Density-matrix conditions for a seven-site cluster with 12 bonds in the attractive Hubbard model

The seven sites have one orbital each, and the 12 bonds are 1–2–…–7, 1–5, 2–6, 2–7, 4–6, 4–7 and 5–7. The Hamiltonian is H = −Σ tᵢⱼhᵢⱼ + U Σ nᵢ↑nᵢ↓, where hᵢⱼ = Σσ (c†ᵢσ cⱼσ + h.c.) hops along a bond. The hopping tᵢⱼ is 2 on 2–6 and 2–7, and 1 on the other bonds, with U = −4.

We bound E₀, the lowest energy of this finite lattice model with six electrons and any spin, by minimizing ⟨H⟩ under conditions that every two-electron density matrix obeys. The dual solutions are verified in interval arithmetic.

Bounds are rounded outwards (lower ones down, upper ones up, after a tiny safety margin that can shift even round values). Gaps, gains and their percentages come from the printed numbers.

The one-electron levels are −4.494, −0.673, −0.618, −0.196, 1, 1.618 and 3.364, so six free electrons close a shell below a gap of 0.422. The best determinant found gives E₀ ≤ −18.385 and a Lanczos vector of spin 0 over 1225 determinants gives E₀ ≤ −19.139, a correlation energy of 0.754.

Averaged over spin rotations and the four permutations of the sites that preserve H, the one- and two-electron density matrices have 245 distinct entries, which fix ⟨H⟩ and are tied by ⟨Σnᵢ⟩ = 6 and ⟨c†c(Σnᵢ − 6)⟩ = 0. Condition D asks for ⟨A†A⟩ ≥ 0 for every combination A of products cc, which gives blocks of 28 singlet and 21 triplet pairs. Alone, it lets all 15 electron pairs take the ground state of two electrons with the one-body terms divided by 5. That energy is at least −4.3319 for a singlet and −1.0335 for a triplet, so E₀ ≥ 15×(−4.3319) = −64.9785. This puts 3.77 electrons in one orbital.

Q does the same for c†c†, and G for c†c less a constant, with 49 charge and 49 spin operators. T1 and T2 ask for ⟨A†A + AA†⟩ ≥ 0 with A made of ccc or of c†cc, in which three-electron terms cancel; T2 has 343 spin-½ and 147 spin-3/2 operators. Symmetry splits the blocks further.

conditions | largest block | seconds | E₀ ≥ | gap/correlation energy
DQ | 14 | 0.1 | −61.701 | 5645%
DG | 21 | 0.2 | −19.367 | 30%
DQG | 21 | 0.2 | −19.342 | 27%
DQG + T1 | 40 | 0.4 | −19.287 | 20%
DQG + T2 terms within a bond | 34 | 0.2 | −19.340 | 27%
DQG + T2 terms on any two sites | 55 | 0.3 | −19.296 | 21%
DQG + T1 + T2 | 124 | 2.0 | −19.184 | 6.0%

The optima found violate the missing conditions by these lowest eigenvalues, for A with a unit vector of coefficients over distinct products of spin orbitals.

optimum | Q (singlet, triplet) | G (charge, spin) | T1 (spin ½, 3/2) | T2 (spin ½, 3/2)
D | −1.4, −1.4 | −3.9, −7.5 | −1.9, −1.9 | −7.5, −7.5
DQ | imposed | −2.0, −2.1 | −0.48, −0.48 | −2.1, −2.1
DG | −0.026, ≥ 0 | imposed | −0.047, −0.016 | −0.049, −0.035
DQG | imposed | imposed | −0.032, −0.015 | −0.041, −0.033
DQG + T1 | imposed | imposed | imposed | −0.016, −0.010

A most violated T2 operator at the DQG optimum has 2%, 69% and 29% of its weight on one, two and three sites. Of the 0.158 that T1 and T2 gain together, T1 alone brings 35% and T2 within bonds 1%. Taking one block out of DQG lowers its unrounded bound by 42.065 for G's spin block, 0.053 for D's singlets, 0.045 for G's charge block and 0.025 for Q's singlets, and by under 0.001 for D's triplets or Q's triplets. Some of the uncertified optimal moments compare with the symmetry-averaged trial state's as follows.

moment | DQ | DQG | all five | trial state
⟨n₁⟩ | 0.912 | 0.904 | 0.917 | 0.901
⟨n₂⟩ | 0.770 | 1.161 | 1.152 | 1.169
⟨n₄⟩ | 0.869 | 1.025 | 1.016 | 1.032
⟨n₆⟩ | 0.834 | 0.491 | 0.491 | 0.482
⟨n₁↑n₁↓⟩ | 2.270 | 0.400 | 0.406 | 0.398
⟨n₂↑n₂↓⟩ | 1.875 | 0.429 | 0.410 | 0.415
⟨n₄↑n₄↓⟩ | 2.160 | 0.411 | 0.398 | 0.404
⟨n₆↑n₆↓⟩ | 2.058 | 0.124 | 0.114 | 0.106
⟨h₁₂⟩ | 0.138 | 0.414 | 0.364 | 0.352
⟨h₁₅⟩ | 0.124 | 0.737 | 0.766 | 0.761
⟨h₂₆⟩ | 0.290 | 1.070 | 1.113 | 1.129
⟨h₄₅⟩ | 0.122 | 0.975 | 0.995 | 1.014
⟨h₄₆⟩ | 0.108 | 0.430 | 0.400 | 0.394
⟨S₁·S₂⟩ | −0.006 | −0.014 | −0.013 | −0.013
⟨S₁·S₅⟩ | −0.004 | −0.037 | −0.043 | −0.044
⟨S₂·S₆⟩ | −0.026 | −0.084 | −0.095 | −0.099
⟨S₄·S₅⟩ | −0.004 | −0.056 | −0.064 | −0.069
natural occupation 2 | 0.954 | 1.643 | 1.642 | 1.680
natural occupation 3 | 0.954 | 1.398 | 1.365 | 1.353
natural occupation 4 | 0.954 | 0.715 | 0.752 | 0.728
natural occupation 5 | 0.805 | 0.201 | 0.205 | 0.211

As U varies, the first three rungs give these lower bounds.

U | best determinant | trial spin | E₀ ≤ | DQ | DG | DQG | last gap/correlation energy
−4 | −18.385 | 0 | −19.139 | −61.701 | −19.367 | −19.342 | 27%
1 | −10.214 | 0 | −10.326 | −10.480 | −10.354 | −10.346 | 18%
2 | −9.157 | 0 | −9.407 | −9.855 | −9.536 | −9.494 | 35%
4 | −7.571 | 0 | −8.161 | −9.177 | −8.518 | −8.450 | 49%
8 | −5.607 | 0 | −6.782 | −8.591 | −7.582 | −7.488 | 60%
16 | −4.102 | 0 | −5.591 | −8.184 | −6.916 | −6.761 | 79%